Bazley's bounds for two particles on a 3-sphere, with inverse-quartic repulsion

Two spin-½ fermions on the surface of a 3-sphere in ℝ⁴ have H = −½(∇₁² + ∇₂²) + V, with V = 30/r⁴ along the chord r, for unit radius. E is the second level of symmetry ¹D°, whose states are functions of r times (x₁y₂ − x₂y₁)(z₁ − z₂) + (x₁z₂ − x₂z₁)(y₁ − y₂).

Bounds are rounded outwards (lower ones down, upper ones up). Gaps come from the printed numbers.

Write the state as f(r) times the free state with orbital momenta 1 and 2. On f, H = 11/2 + K + V, and means ⟨…⟩ have the weight r⁶(4 − r²)^(3/2) on [0, 2]. Here Krᵏ = ¼k(k + 10) rᵏ − k(k + 5) rᵏ⁻², so Kr² = −14 + 6r². ⟨Krᵏ⟩ = 0 gives ⟨r⁻⁴⟩ = 1/3, ⟨r⁻²⟩ = 1/2, ⟨r²⟩ = 7/3, ⟨r⁴⟩ = 6, ⟨r⁶⟩ = 33/2 and ⟨r⁸⟩ = 143/3.

K has eigenfunctions f₀ = 1 and f₁ = 1 − (3/7)r², at 0 and 6, and ⟨f₁²⟩ = ⟨1 − (6/7)r² + (9/49)r⁴⟩ = 1 − 2 + 54/49 = 5/49. If P projects on the first n, Schwarz's inequality gives Bazley's V ≥ P(PV⁻¹P)⁻¹P. K plus this smaller operator is an n × n matrix with all other levels untouched, so its levels are lower bounds. V⁻¹ = r⁴/30 needs
⟨f₀|r⁴|f₀⟩ = ⟨r⁴⟩ = 6
⟨f₀|r⁴|f₁⟩ = ⟨r⁴ − (3/7)r⁶⟩ = 6 − 99/14 = −15/14
⟨f₁|r⁴|f₁⟩ = ⟨r⁴ − (6/7)r⁶ + (9/49)r⁸⟩ = 6 − 99/7 + 429/49 = 30/49.
Normalized, V⁻¹ ≈ [[0.2000, −0.1118], [−0.1118, 0.2000]], which is inverted before rounding.
For n = 2, inverting and adding K gives [[7.2727, 4.0656], [4.0656, 13.2727]], with second eigenvalue 10.2727 + √(3² + 4.0656²) ≈ 15.325. Merging all its eigenvalues, 5.220 and 15.325, with the untouched 14, 24, … leaves E − 11/2 ≥ 14.000.

From above, ⟨1/r⁴ − (3/7)/r²⟩ = 1/3 − 3/14 = 5/42 and ⟨1/r⁴ − (6/7)/r² + 9/49⟩ = 1/3 − 3/7 + 9/49 = 13/147 give the Ritz matrix [[10.000, 11.180], [11.180, 32.000]], with second eigenvalue 21 + √(11² + 11.180²) ≈ 36.684. Here are the bounds on E − 11/2, with gaps relative to V's shift of this level, about 8.92.
n | lower | upper | gap
2 | 14.000 | 36.685 | 254%
3 | 14.722 | 15.644 | 10%
4 | 14.882 | 14.971 | 1.0%
8 | 14.92058 | 14.92085 | 0.0030%
16 | 14.92065523 | 14.92065537 | 1.6×10⁻⁶%
32 | 14.92065528312 | 14.92065528314 | 2.2×10⁻¹⁰%
Altogether 20.42065528312 ≤ E ≤ 20.42065528314.